CO¹³⁺ at a bond length of 0.5 in a magnetic field of 80, m = −1: a moment bootstrap for the energy, and which identities to add

An electron moves around two fixed nuclei on the z axis: A, of charge 8, at z = −0.25, and B, of charge 6, at z = 0.25. Its distances are a from A, b from B and ρ from the axis. A magnetic field of strength 80 is parallel to z. In the symmetric gauge, and with spin left out, it adds 80²/8 times the squared distance from the axis, and 80/2 times the angular momentum about it. E is the lowest level with angular momentum −1 about the z axis. In atomic units, without the constant Coulomb energy between A and B,
  H = −∇²/2 + V, with V = −8/a − 6/b − 40 + 800ρ².
A large variational calculation gives E ≈ −5.3998 (computed), and the continuum for this symmetry starts at 40. The task is to prove a lower bound without a basis set.

Use the prolate spheroidal coordinates λ = 2(a + b) and μ = 2(a − b), and let p = λ² − μ², so that λ ≥ 1, −1 ≤ μ ≤ 1 and V = 50(1 − μ²)(λ² − 1) − 40 − 56λ/p + 8μ/p. The lowest state is unique and has no nodes beyond those that its symmetry forces, so it is χ times a function of λ and μ, where χ = x − iy. As ∇²χ = 0, ∇²(χf) = χΔf, where Δf = ∇²f + 2∇χ·∇f/χ. Then
  |∇λ|² = 16(λ² − 1)/p, |∇μ|² = 16(1 − μ²)/p, ∇λ·∇μ = 0, Δλ = 64λ/p, Δμ = −64μ/p.

Let ψ be the lowest state, ⟨X⟩ the mean of X with weight |ψ|², and g = ∇ ln(ψ/χ). For any function f, ⟨f(H − E)⟩ = 0, which after integrating by parts reads
  ⟨f|g|²/2 + f(V − E) − Δf/4⟩ = 0.
For any vector field Y, integrating by parts gives
  ⟨Y·g + div Y/2⟩ = 0,
where div includes the weight |χ|², so that div(h∇v) = ∇h·∇v + hΔv. Here Y and ∇f must stay bounded near the charges, have no jumps, and grow at most like a power, so that no boundary term is left. The bootstrap keeps a few of these identities, forgets that they come from a wave function, and allows any probability distribution of the configuration and of g that satisfies them. The bound is the lowest energy of any allowed distribution. An identity that this distribution already satisfies can't improve it alone. One that it violates may not either, if other distributions tie with it. To prove a bound, add the identities with multipliers, so that f and Y become sums. Completing the square in g gives
  ⟨f(V − E) − Δf/4 + div Y/2 − |Y|²/(2f)⟩ ≤ 0, provided that f ≥ 0.
So if the function in these brackets is nowhere negative with E₀ in place of E, then (E − E₀)⟨f⟩ ≥ 0, and E ≥ E₀. “Proved” means that this was verified rigorously for all configurations by Bernstein subdivision. Proved bounds are rounded down, and the gaps and their percentages come from the bounds and E as printed. Limits are for ε → 0⁺, and a vanishing probability can still add to a mean that is large there. The distributions are rounded, so they meet even the kept identities only to within about 3% of their terms.

Each round scans a list of 28 simple identities for single additions, taking each f with its matching Y. It also looks for groups, by adding all the identities up to some degree and, if they gain, dropping the least useful in turn. It sets aside additions that gain too little, are numerically doubtful, or would bring more than 6 new identities or 17 in all. Of the rest it keeps the one with the largest estimate of ln(old gap/new gap)/(n + 1), even if another has a better bound. Here n is the number of identities added, and the gap is to the computed E. Any other additions shown are picked afterwards, and only if their bounds are worse and don't nearly tie. The tests on the distributions also come afterwards, and play no part in the choice.

Start with (1) and (2):
  (1) f = 1: ⟨|g|²⟩/2 + 50⟨(1 − μ²)(λ² − 1)⟩ − 40 − 56⟨λ/p⟩ + 8⟨μ/p⟩ − E = 0.
  (2) Y = ∇λ: ⟨∇λ·g⟩ + 32⟨λ/p⟩ = 0.
With f = 1 and Y = 2∇λ, E ≥ −72 is proved, which leaves a gap of 67 to the computed E.
The allowed distribution with the lowest energy is about this one (computed), which no wave function has:
  probability 1 at λ = 1/ε + 1, μ = 1 (far away, on the axis, on the side of B), with g = −2∇λ
  probability 2ε at λ = 1, μ = ε − 1 (at A), with g = −2∇λ

Round 1. Some of the candidate identities, tested on this distribution with E = −72:
  (3) Y = λ²∇μ: ⟨λ²∇μ·g⟩ − 32⟨λ²μ/p⟩ = 0.
    Here the left side is 0 + 0 ≈ 0.00.
  (4) Y = λ²μ∇μ: ⟨λ²μ∇μ·g⟩ + 8⟨λ²/p⟩ − 40⟨λ²μ²/p⟩ = 0.
    Here the left side is 0 + 16.0 − 80.0 ≈ −64.0.
  (5) Y = ∇μ: ⟨∇μ·g⟩ − 32⟨μ/p⟩ = 0.
    Here the left side is 0 + 32.0 ≈ 32.0.
  (6) Y = μ∇μ: ⟨μ∇μ·g⟩ + 8⟨1/p⟩ − 40⟨μ²/p⟩ = 0.
    Here the left side is 0 + 8.0 − 40.0 ≈ −32.0.
  (7) Y = μ²∇μ: ⟨μ²∇μ·g⟩ + 16⟨μ/p⟩ − 48⟨μ³/p⟩ = 0.
    Here the left side is 0 − 16.0 + 48.0 ≈ 32.0.
Adding identities to those kept so far would give (computed):
  (3): no gain (meaning under about 1% of what is left to gain)
  (4): E ≥ −29
  (5): E ≥ −64
  (6): E ≥ −58
  (7): E ≥ −64
Keep (4). With f = 1 and Y = 2.86∇λ − 2.4λ²μ∇μ, E ≥ −29 is proved, which leaves a gap of 24.
The allowed distribution with the lowest energy is about this one (computed), which no wave function has:
  probability 0.78 at λ = 1.2, μ = −0.25 (0.24 from A), with g = −2.86∇λ − 0.864∇μ
  probability 0.22 at λ = 3000, μ = 1 (on the axis, 750 from B), with g = −2.9∇λ + 21600000∇μ

Round 2. Some of the candidate identities, tested on this distribution with E = −29:
  (5) as above.
    Here the left side is −7.34 + 4.53 ≈ −2.81.
  (8) Y = μ∇λ: ⟨μ∇λ·g⟩ + 32⟨λμ/p⟩ = 0.
    Here the left side is −7.36 − 5.43 ≈ −12.79.
  (9) Y = μ²∇λ: ⟨μ²∇λ·g⟩ + 32⟨λμ²/p⟩ = 0.
    Here the left side is −10.9 + 1.4 ≈ −9.5.
Adding identities to those kept so far would give (computed):
  (5): E ≥ −28.3
  (8): no gain
  (9): E ≥ −17.7
Keep (9). With f = 1 and Y = (4.1 − 3μ²)∇λ − 1.2λ²μ∇μ, E ≥ −17.7 is proved, which leaves a gap of 12.
The allowed distribution with the lowest energy is about this one (computed), which no wave function has:
  probability 1 at λ = 1.42, μ = −0.67 (0.19 from A), with g = −2.75∇λ − 1.62∇μ

Round 3. Some of the candidate identities, tested on this distribution with E = −17.7:
  (6) as above.
    Here the left side is 6.1 + 5.1 − 11.5 ≈ −0.3.
  (10) f = μ²: ⟨μ²|g|²⟩/2 − 8⟨1/p⟩ + 40⟨μ²/p⟩ − 56⟨λμ²/p⟩ + 8⟨μ³/p⟩ − 90⟨μ²⟩ + 50⟨λ²μ²⟩ + 50⟨μ⁴⟩ − 50⟨λ²μ⁴⟩ − E⟨μ²⟩ = 0.
    Here the left side is 20.9 − 5.1 + 11.5 − 22.8 − 1.5 − 40.4 + 45.3 + 10.1 − 20.3 + 7.9 ≈ 5.6.
  (3) as above.
    Here the left side is −18.4 + 27.6 ≈ 9.2.
  (7) as above.
    Here the left side is −4.09 − 6.84 + 9.21 ≈ −1.72.
  (5) as above.
    Here the left side is −9.1 + 13.7 ≈ 4.6.
  (11) f = λ²: ⟨λ²|g|²⟩/2 + 8⟨1/p⟩ − 40⟨λ²/p⟩ − 56⟨λ³/p⟩ − 90⟨λ²⟩ + 8⟨λ²μ/p⟩ + 50⟨λ⁴⟩ + 50⟨λ²μ²⟩ − 50⟨λ⁴μ²⟩ − E⟨λ²⟩ = 0.
    Here the left side is 94 + 5 − 51 − 102 − 181 − 7 + 203 + 45 − 91 + 36 ≈ −49.
  (12) Y = λ²∇λ: ⟨λ²∇λ·g⟩ + 48⟨λ³/p⟩ − 16⟨λ/p⟩ = 0.
    Here the left side is −57.5 + 87.7 − 14.5 ≈ 15.7.
  (13) Y = λμ∇μ: ⟨λμ∇μ·g⟩ + 8⟨λ/p⟩ − 40⟨λμ²/p⟩ = 0.
    Here the left side is 8.7 + 7.2 − 16.3 ≈ −0.4.
  (14) f = λ: ⟨λ|g|²⟩/2 − 16⟨λ/p⟩ − 56⟨λ²/p⟩ + 50⟨λ(1 − μ²)(λ² − 1)⟩ − 40⟨λ⟩ + 8⟨λμ/p⟩ − E⟨λ⟩ = 0.
    Here the left side is 66.2 − 14.5 − 72.0 + 39.8 − 56.8 − 4.9 + 25.1 ≈ −17.1.
  (15) Y = λ∇λ: ⟨λ∇λ·g⟩ + 40⟨λ²/p⟩ − 8⟨1/p⟩ = 0.
    Here the left side is −40.5 + 51.5 − 5.1 ≈ 5.9.
Adding identities to those kept so far would give (computed):
  (7): E ≥ −16.3
  (5): E ≥ −16.5
  (11) and (12): no gain
  (3), (6), (10) and (13): E ≥ −12.5
  (14) and (15): no gain
Keep (3), (6), (10) and (13). Leaving one of them out would give, for example (computed):
  (3), (6) and (10) alone: E ≥ −13.8
  (6), (10) and (13) alone: E ≥ −13.9
With f = 1 + 0.8μ² and Y = (3.5 + 0.5μ²)∇λ + (4μ + 0.26λ² + 1.6λμ − 4.16λ²μ)∇μ, E ≥ −12.8 is proved, which leaves a gap of 7.4.

Round 4. Some of the candidate identities:
  (16) f = λμ²: ⟨λμ²|g|²⟩/2 − 8⟨λ/p⟩ + 24⟨λμ²/p⟩ − 56⟨λ²μ²/p⟩ + 8⟨λμ³/p⟩ − 90⟨λμ²⟩ + 50⟨λ³μ²⟩ + 50⟨λμ⁴⟩ − 50⟨λ³μ⁴⟩ − E⟨λμ²⟩ = 0.
  (17) Y = λμ²∇λ: ⟨λμ²∇λ·g⟩ + 40⟨λ²μ²/p⟩ − 8⟨μ²/p⟩ = 0.
  (18) f = λμ: ⟨λμ|g|²⟩/2 − 56⟨λ²μ/p⟩ + 8⟨λμ²/p⟩ + 50⟨λμ(1 − μ²)(λ² − 1)⟩ − 40⟨λμ⟩ − E⟨λμ⟩ = 0.
  (19) Y = λμ∇λ: ⟨λμ∇λ·g⟩ + 40⟨λ²μ/p⟩ − 8⟨μ/p⟩ = 0.
  (20) Y = λ∇μ: ⟨λ∇μ·g⟩ − 32⟨λμ/p⟩ = 0.
Adding identities to those kept so far would give (computed):
  (15), (16) and (17): E ≥ −8.1
  (18) and (19): no gain
  (20): E ≥ −12.3
  (11) and (12): no gain
Keep (15), (16) and (17). Leaving one of them out would give, for example (computed):
  (15) and (16) alone: no gain
  (16) and (17) alone: no gain
With f = 1 + 0.7μ² and Y = (0.565 + 2.3λ + 2.68μ² − 2.3λμ²)∇λ + (2.1μ + 0.2λ² + 2λμ − 3.77λ²μ)∇μ, E ≥ −8.2 is proved, which leaves a gap of 2.8.

Round 5. Some of the candidate identities:
  (21) f = μ: ⟨μ|g|²⟩/2 + 16⟨μ/p⟩ − 56⟨λμ/p⟩ + 8⟨μ²/p⟩ + 50⟨μ(1 − μ²)(λ² − 1)⟩ − 40⟨μ⟩ − E⟨μ⟩ = 0.
Adding identities to those kept so far would give (computed):
  (14): E ≥ −7.85
  (20): E ≥ −7.79
  (8) and (21): E ≥ −7.11
  (5): E ≥ −7.85
Keep (8) and (21). Leaving one of them out would give, for example (computed):
  (8) alone: E ≥ −8.02
  (21) alone: E ≥ −7.71
With f = 1 − 0.19μ + 0.7μ² and Y = (0.512 + 2.35λ − 0.3μ + 3μ² − 2.35λμ²)∇λ + (2.4μ + 0.33λ² + 2λμ − 3.87λ²μ)∇μ, E ≥ −7.13 is proved, which leaves a gap of 1.7.

Round 6. Some of the candidate identities:
  (22) Y = μ³∇μ: ⟨μ³∇μ·g⟩ + 24⟨μ²/p⟩ − 56⟨μ⁴/p⟩ = 0.
Adding identities to those kept so far would give (computed):
  (14): E ≥ −7.09
  (5): E ≥ −7.07
  (22): E ≥ −6.62
Keep (22). With f = 1 − 0.18μ + 0.5μ² and Y = (0.5 + 2.37λ − 0.3μ + 2.4μ² − 2.37λμ²)∇λ + (3.1μ + 0.32λ² + 0.2λμ − 2.99λ²μ + 0.4μ³)∇μ, E ≥ −6.67 is proved, which leaves a gap of 1.3.
One more round was tried, but did not end in a better proved bound.

With 14 identities, the gap is 1.9% of the first one, and 2.8% of the binding energy.